Sturmian bounds for LiH₂₄²⁶⁺ as a centred truncated octahedron

Nucleus 1 (charge 3) is at the origin; nuclei 2–25 (charge 1) are 1.5 from the origin along the permutations of (±2,±1,0). They are held fixed. An electron in ℝ³, at distances r₁, …, r₂₅ from them, has H = −½Δ − 3/r₁ − 1/r₂ − … − 1/r₂₅ in atomic units. We enclose its ground energy E.

Bounds are rounded outwards (lower ones down, upper ones up), and the ratios Mv/v up for E's lower bound and down for its upper one. Gaps and percentages of −E come from the printed bounds.

The point group Oh makes the sites within {2–25} equivalent. The table gives the distances Rᵢⱼ, the potential of the other charges Zⱼ, and ⟨H⟩ (rounded up) in each nucleus's own 1s orbital. Distances, overlaps and matrices are shown rounded, but used unrounded.
site | to 1 | to 2–25 | Σ Zⱼ/Rᵢⱼ | 1s energy
1 | – | 1.5 (×24) | 16.0 | −20.4
2 | 1.5 | 0.949 (×3), 1.34, 1.64 (×4), 1.90 (×2), 2.12 (×2), 2.32 (×2), 2.51 (×4), 2.68, 2.85 (×3), 3 | 14.6 | −13.3
Site 1 gives E ≤ −20.4, and merging all 27 units of charge gives E ≥ −364.5.

In the inner product of −½Δ + k²/2, k/rᵢ = Σₙ Pᵢₙ/n, where Pᵢₙ projects on the n² Sturmians of shell n about site i (hydrogen orbitals, all with exponent k). So H ≥ −k²/2 exactly when K = Σ ZᵢPᵢₙ/n is at most k (Birman–Schwinger). Past shell N, replacing 1/n by 1/(N+1) raises K and gives a lower bound on E, while replacing it by 0 gives an upper bound. As Σₙ Pᵢₙ = 1, either leaves a finite matrix.

For N = 1, K ≤ 13.5 + ½Σ ZᵢPᵢ₁, and that sum's nonzero eigenvalues are those of Mᵢⱼ = S(Rᵢⱼ)Zⱼ, with the overlap S(R) = (1+kR)e^(−kR). For a positive v, the top one lies between the least and greatest (Mv)ᵢ/vᵢ (Collatz–Wielandt). At k = 15.2, S(0.949) = 8.4×10⁻⁶ and the rest are under 0.0005. With v = 1 the greatest ratio is 3.001. So K ≤ 13.5 + 3.001/2 ≤ 15.2, and E ≥ −115.52.
For the upper bound, K ≥ Σ ZᵢPᵢ₁. At k = 3.1, S(0.949) = 0.208, S(1.34) = 0.081, S(1.5) = 0.054, S(1.64) = 0.037, S(1.90) = 0.019, S(2.12) = 0.011, S(2.32) = 0.0061, S(2.51) = 0.0037, S(2.68) = 0.0023, S(2.85) = 0.0014 and S(3) = 0.00094. Here are M, with its columns summed over equivalent sites, and a v:
M | 1 | 2–25 | v | Mv/v
1 | 3 | 1.297 | 8 | 3.162
2 | 0.162 | 1.949 | 1 | 3.245
So K reaches 3.162 ≥ 3.1, and E ≤ −4.805.

More shells, with k tuned, give these bounds in interval arithmetic. Only functions invariant under Oh are needed, as the ground state is positive.
N | functions | tail 27/(N+1) | lower | upper | gap/(−E) | time
1 | 2 | 27/2 | −113 | −4 | 533% | 10 ms
2 | 6 | 9 | −60.6 | −7.0 | 262% | 10 ms
3 | 13 | 27/4 | −40.6 | −9.8 | 150% | 20 ms
4 | 24 | 27/5 | −30.5 | −12.6 | 87% | 20 ms
6 | 64 | 27/7 | −22.1 | −17.8 | 21% | 20 ms
8 | 134 | 3 | −20.89 | −20.07 | 4.0% | 40 ms
12 | 396 | 27/13 | −20.59 | −20.37 | 1.1% | 0.2 s
16 | 878 | 27/17 | −20.532 | −20.443 | 0.43% | 1.4 s
20 | 1646 | 9/7 | −20.514 | −20.467 | 0.23% | 6.0 s
From N = 12 to 20 the gap falls like N^−3.0. The upper bound passes site 1's −20.4 by N = 16. An uncertified Ritz calculation in 759 Gaussians gives −20.494.

A cut only misprices the weight beyond it. Here, uncertified, are the N = 20 trial state's weights ⟨Pᵢₙ⟩ in percent, the Gaussians' ⟨1/rᵢ⟩ = −∂E/∂Zᵢ, and the same derivative of the N = 2 lower bound.
site | n=1 | 2 | 3 | 4 | 5 | 6 | 7 | 8 | n>8 | ⟨1/rᵢ⟩ | at N=2
1 | 57.0 | 31.8 | 8.8 | 2.0 | 0.4 | <0.1 | <0.1 | <0.1 | <0.1 | 3.01 | 11.0
2 | <0.1 | 0.4 | 2.3 | 8.7 | 21.0 | 29.8 | 21.9 | 7.6 | 8.3 | 0.667 | 3.67
So ⟨−½Δ⟩ ≈ −20.49 + 3×3.01 + 24×0.667 ≈ 4.5. Cutting only some sites from 16 shells to 2 drops the lower bound from −20.54 to −60.51 for {2–25} (195% of −E) and −20.57 for {1} (0.15%).

Multiplying every length by t, at N = 16, with the nuclear repulsion U ≥ 198.6/t:
t | E | gap/(−E) | E + U at least
0.25 | [−63.7140, −63.7065] | 0.012% | 730
0.5 | [−36.051, −36.033] | 0.050% | 361
0.75 | [−25.799, −25.755] | 0.17% | 239
1 | [−20.532, −20.443] | 0.44% | 178
1.25 | [−17.37, −17.21] | 0.93% | 141
1.5 | [−15.28, −15.02] | 1.7% | 117
2 | [−12.75, −12.22] | 4.3% | 86.5
E rises with t (Lieb–Simon), so each row's lower bound holds out to the next, starting from −364.5 at t = 0. That keeps E + U above Li²⁺'s −4.5 for all t ≤ 2.